Bose–Bose mixture on the dice lattice at filling 1/2 + 1/2

Each site of the infinite dice lattice (a triangular array of A sites, with a B site in every triangle joined to its corners) holds any number of bosons a and b, with n = n_a + n_b. An A site (1/3 of all) has 6 neighbours, and a B site has 3 neighbours.
H = −Σ_⟨ij⟩ K_ij + Σ u_i, with K_ij = a_i†a_j + b_i†b_j + h.c. and u = 10n_a(n_a − 1) + 10n_b(n_b − 1) + 15n_a n_b.
Bound e, the lowest energy per site at mean density ⟨n_a⟩ = 1/2 and ⟨n_b⟩ = 1/2.

Bounds and percentage ranges are rounded outwards (lower ends down, upper ends up), and the tail's coefficients down. Gaps and other percentages come from the printed numbers.

Anderson's bound writes H as a sum of overlapping cluster Hamiltonians h, each at least its lowest level. A chemical potential handles the density: replacing u by v = u − 8n shifts e by −8. Each h conserves N = Σ n, so small N can be diagonalized (levels at or near the minimum are rounded down, to certified floors). For the tail of large N, h is bounded by a sum of one-site floors, since ±K_ij ≤ n_i + n_j, and minimizing over the composition gives u ≥ (35/4)n² − 10n.
A bond, from A to B, has h = −K₁₂ + (1/6)v₁ + (1/3)v₂. On |0, ab⟩, |b, a⟩, |a, b⟩, |ab, 0⟩ it is [−1/3, −1, −1, 0; −1, −4, 0, −1; −1, 0, −4, −1; 0, −1, −1, −1/6]. For N = 0…3 the lowest levels, with their (N_a, N_b), are 0, −3.202 (1, 0), −4.8668 (1, 1), −4.344 (2, 1). For whole n the floor is (35/24)n² − 4n ≥ 2n − 37/6 on A and (35/12)n² − 7n ≥ 2n − 19/3 on B, so h ≥ 2N − 12.5, which is at least −4.5 from N = 4 on. So e ≥ 8 + 2 × (−4.8668) ≥ −1.734.

For the star of bonds around an A site, let h be 0.9u − 4.75n at the centre, plus the mean of 1.52u − 6.38n − 5.04K over its 6 neighbours. For N = 0…11 the lowest levels, with their (N_a, N_b), are 0, −5.669 (1, 0), −7.896 (1, 1), −9.609 (2, 1), −11.056 (2, 2), −12.17 (3, 2), −12.967 (3, 3), −13.2668 (4, 3), −11.977 (4, 4), −10.027 (5, 4), −7.666 (5, 5), −4.855 (6, 5). For whole n the floor is 7.875n² − 18.79n ≥ 2.28n − 13.195 on the centre and (133/60)n² − 4.4367n ≥ 2.28n − 4.5668 on each of 6 tips, so h ≥ 2.28N − 40.5958, which is at least −13.2358 from N = 12 on.
For the star of bonds around a B site, let h be 0.24u − 1.6n at the centre, plus the mean of 0.05u − 0.02n − 0.48K over its 3 neighbours. For N = 0…9 the lowest levels, with their (N_a, N_b), are 0, −1.647 (1, 0), −1.762 (1, 1), −1.8121 (2, 1), −1.8121 (2, 2), −1.674 (3, 2), −1.468 (3, 3), −1.175 (4, 3), −0.771 (4, 4), −0.262 (5, 4). For whole n the floor is 2.1n² − 4.48n ≥ 0.45n − 2.83 on the centre and (7/48)n² − (1/3)n ≥ 0.45n − 1.0375 on each of 3 tips, so h ≥ 0.45N − 5.9425, which is at least −1.4425 from N = 10 on.
The stars add up to H with u replaced by u − 4.79n, so e ≥ 4.79 + 1/3 × (−13.2668) + 2/3 × (−1.8121) ≥ −0.841.

Trial states bound e from above. The best Gutzwiller product of one-site states that was found has probabilities P(0), P(1), … ≈ 0.106, 0.778, 0.114, 0.002, <0.001, … with |⟨a⟩| = 0.52 and |⟨b⟩| = 0.52 on A, and 0.070, 0.867, 0.062, 0.001, <0.001, … with |⟨a⟩| = 0.41 and |⟨b⟩| = 0.41 on B. From its unrounded amplitudes, on-site energy 1.3763 and hopping −1.6868 give e ≤ −0.310. Products of clusters of 2 and 1 sites, holding 1/6 of the bonds, give −0.340. Those of 3 sites, holding 1/3 of the bonds, give −0.371. A pair gas starts from n = 1 everywhere, each boson in the same superposition, with energy 0. Exciting a bond to the normalized first-order correction to its two sites costs Δ = 16.8, with matrix element τ = 1.4√2. Let ψ be the square root of a distribution that excites disjoint bonds with weight y² each, y = 0.11. As ψ ≥ 0 and no off-diagonal element of H is positive, other hops can be dropped, and a bond that is excited with probability w adds at most w(Δ − 2τ/y). The monomer–dimer recursion gives w ≥ 0.011045. With 2 bonds per site that adds at most −0.4240, so e ≤ −0.424.

In the table, a cluster's bonds first have equal weights within a class, each with its share of its ends. Then each u, n_a, n_b and bond gets its own weight. The chemical potential is optimized for every entry. Sectors up to the listed N (lower for a row's smaller clusters) are certified one by one, on symmetric states, which hold the lowest level by Perron–Frobenius. An asterisk means that the tail's floor is reached, so a higher N could do better. Gaps from the reweighted bounds to −0.424 are relative to T = 0.795, the size of the retained hopping energy in the pair gas.
clusters | sites | N ≤ | states in the largest sector | e ≥ (equal) | e ≥ (reweighted) | gap | seconds
bonds | 2 | 18 | 100 | −1.733 | −1.733 | 165% | 0.7
pairs of adjacent bonds | 3, 3 | 7 | 78 | −1.274 | −1.192 | 97% | 0.5
4-rings | 4 | 8 | 349 | −1.075 | −1.075 | 82% | 0.5
stars | 7, 4 | 14 | 11984 | −0.891 | −0.841* | 52% | 13

For the stars, leaving the weights of n, of u or of the bonds unoptimized gives −0.864, −0.887 or −0.846. With all weights free, also making equivalent sites agree on every P(n) up to n = 4 gives −0.836. Thus −0.836 ≤ e ≤ −0.424, and the Gutzwiller bound is too high by 14% to 67% of T.

With the hopping scaled by s, using reweighted 4-rings:
s | e ≥ | Gutzwiller e ≤
1/4 | −0.063 | 0.000
1/2 | −0.256 | 0.000
3/4 | −0.594 | −0.017
5/4 | −1.681 | −0.817
3/2 | −2.380 | −1.448
2 | −3.974 | −2.930
As e is concave in s, the true hopping energy at s = 1 is at least (−3.974 + 0.424)/1 = −3.55 and at most (−0.424 + 0.063)/0.75 < −0.481.